Local energies of the spin-(1, ½, 1) Ising–Heisenberg trimerized chain with a field along x

Each cell n ∈ ℤ has spins aₙ, bₙ and cₙ of lengths 1, ½ and 1 (ħ = 1), and

H = Σₙ [aₙ·bₙ + bₙ·cₙ + 0.5 cᶻₙaᶻₙ₊₁ − 0.5 (aˣₙ + bˣₙ + cˣₙ)].

Bound the ground-state energy per cell, e, by Barta's inequality with Jastrow functions.

Bounds are rounded outwards (lower ones down, upper ones up), but a fraction's decimal after ≈ is rounded to the nearest. Gaps come from the printed bounds.

No pattern of turns by π about z, repeating every one or two cells, makes all off-diagonal elements negative. So replace each by minus its size, which gives an energy e′ ≤ e. The gaps below include e − e′. The ground state is then nonnegative, so for any ψ > 0, e′ is an average of the local energy Hψ/ψ per cell over configurations, and at least its minimum. For spins of length s and z component m, put ψ = φ Π √binomial(2s, s + m). A step from m to m ± 1 then contributes s ∓ m in place of a square root. A pattern lists the sites in the order a₁, b₁, c₁, a₂, … and repeats. In patterns, +, 0 and − are m = 1, 0 and −1.

For φ = 1 the local energy is 0.25 on +↑+, −1.25 on +↑0, −2.75 on +↑−, −3.75 on +↓+, −3.25 on +↓0 and −4.75 on +↓+−↑−, and a search of all patterns finds nothing lower than −4.75.

For φ = Πₙ u^((aᶻₙ)² + (cᶻₙ)²), lowering aᶻₙ and raising bᶻₙ multiplies φ by u^(−2aᶻₙ + 1); lowering bᶻₙ and raising cᶻₙ, by u^(2cᶻₙ + 1); lowering aᶻₙ, by u^(−2aᶻₙ + 1); lowering bᶻₙ, by 1; lowering cᶻₙ, by u^(−2cᶻₙ + 1) (with the values before the move).

pattern | local energy | at u = 5/3
+↑+ | 1.25 − u⁻¹ | 0.6500
+↑0 | 0.25 − 0.5u⁻¹ − u | −1.7167
+↑− | −0.75 − 2u⁻¹ | −1.9500
+↓+ | −0.75 − 3u⁻¹ | −2.5500
+↓0 | −0.75 − 1.5u⁻¹ − u | −3.3167
0↑0 | −0.25 − 2u | −3.5833
+↓+−↑− | −1.75 − 3u⁻¹ | −3.5500

Each piece of the local energy depends on at most two consecutive spins, so a configuration is a path through overlapping words, and the lowest is a cycle. The table shows a few, including the lowest from a search of them all, the pattern 0↑0, so e ≥ −43/12 ≈ −3.5833.

For φ = Πₙ u^((aᶻₙ)² + (cᶻₙ)²) v^(2 (aᶻₙbᶻₙ + bᶻₙcᶻₙ)) w^(cᶻₙaᶻₙ₊₁), lowering aᶻₙ and raising bᶻₙ multiplies φ by u^(−2aᶻₙ + 1) v^(2aᶻₙ + 2cᶻₙ − 1) w^(−cᶻₙ₋₁); lowering bᶻₙ and raising cᶻₙ, by u^(2cᶻₙ + 1) v^(−2aᶻₙ − 2cᶻₙ − 1) w^(aᶻₙ₊₁); lowering aᶻₙ, by u^(−2aᶻₙ + 1) v^(−2bᶻₙ) w^(−cᶻₙ₋₁); lowering bᶻₙ, by v^(−2aᶻₙ − 2cᶻₙ); lowering cᶻₙ, by u^(−2cᶻₙ + 1) v^(−2bᶻₙ) w^(−aᶻₙ₊₁).

pattern | local energy | at u = 16/15, v = 3/4, w = 9/11
+↑+ | 1.5 − u⁻¹v⁻¹w⁻¹ − 0.25v⁻⁴ | −0.8179
+↑0 | 0.5 − 0.5(u⁻¹v⁻¹ + uv⁻³w) − 0.25(v⁻² + uv⁻¹w⁻¹ + uvw) | −2.2020
+↑− | −0.75 − 1.5u⁻¹v⁻¹w − 0.5u⁻¹vw | −2.5717
+↓+ | −0.5 − u⁻¹vw⁻¹ − 2u⁻¹v³w⁻¹ − 0.25v⁴ | −2.4053
0↑0 | −0.25 − 1.5uv⁻¹ − 0.5uv | −2.7833
+↓+0↓0 | −0.625 − 0.5(u⁻¹v + uv⁻¹w⁻¹) − u⁻¹v³ − 0.125v⁴ − 0.25(uv⁻¹w + uvw⁻¹) | −2.81611
+↓+−↑− | −1.5 − u⁻¹vw − 2u⁻¹v³w − 0.25v⁴ | −2.8016

With words of four spins, the search finds no cycle below the pattern +↓+0↓0, so e ≥ −2.8162.

A matrix-product state of bond dimension 32 gives e ≤ −2.302. Each row below optimizes one factor for every product of z components of its type and of even degree. Distances count places in the order above. The factors printed above were simplified, so a row of the same type can do better. A gap is the distance to −2.302 as a fraction of |e| ≈ 2.302.

products | factors | e ≥ | gap | some lowest patterns | time
one site | 2 | −3.562 | 55% | 0↓0, +↓+−↑− | 0.01 s
pairs, distance ≤ 1 | 5 | −2.788 | 21% | 0↑0, 0↓0, +↓+0↓0 | 0.02 s
pairs, distance ≤ 2 | 8 | −2.777 | 21% | +↑0−↓0, +↓+−↑−, 0↑+0↓− | 0.05 s
pairs, distance ≤ 3 | 11 | −2.725 | 18% | +↓+0↓0, +↓+−↑−, 0↑00↓0 | 0.1 s
pairs, distance ≤ 4 | 14 | −2.715 | 18% | +↓+0↓0, +↓+−↑−, 0↑00↓0 | 1 s
degree ≤ 4, distance ≤ 1 | 6 | −2.785 | 21% | +↓+0↓0, +↓+−↑−, 0↑00↓0 | 0.03 s
degree ≤ 4, distance ≤ 2 | 16 | −2.713 | 18% | +↑0−↓0, +↓+−↑−, +↓0−↑0 | 0.08 s

So local energies and that state give −2.713 ≤ e ≤ −2.302. The lower bound comes from the optimized factors of the row “degree ≤ 4, distance ≤ 2”, by a separate certificate that is not printed. For comparison, locally translation-invariant density matrices on five spins give e ≥ −2.320 (0.4 s), a gap of 0.018, which is 23 times narrower than the 0.411 of local energies. Altogether, with those density matrices, −2.320 ≤ e ≤ −2.302.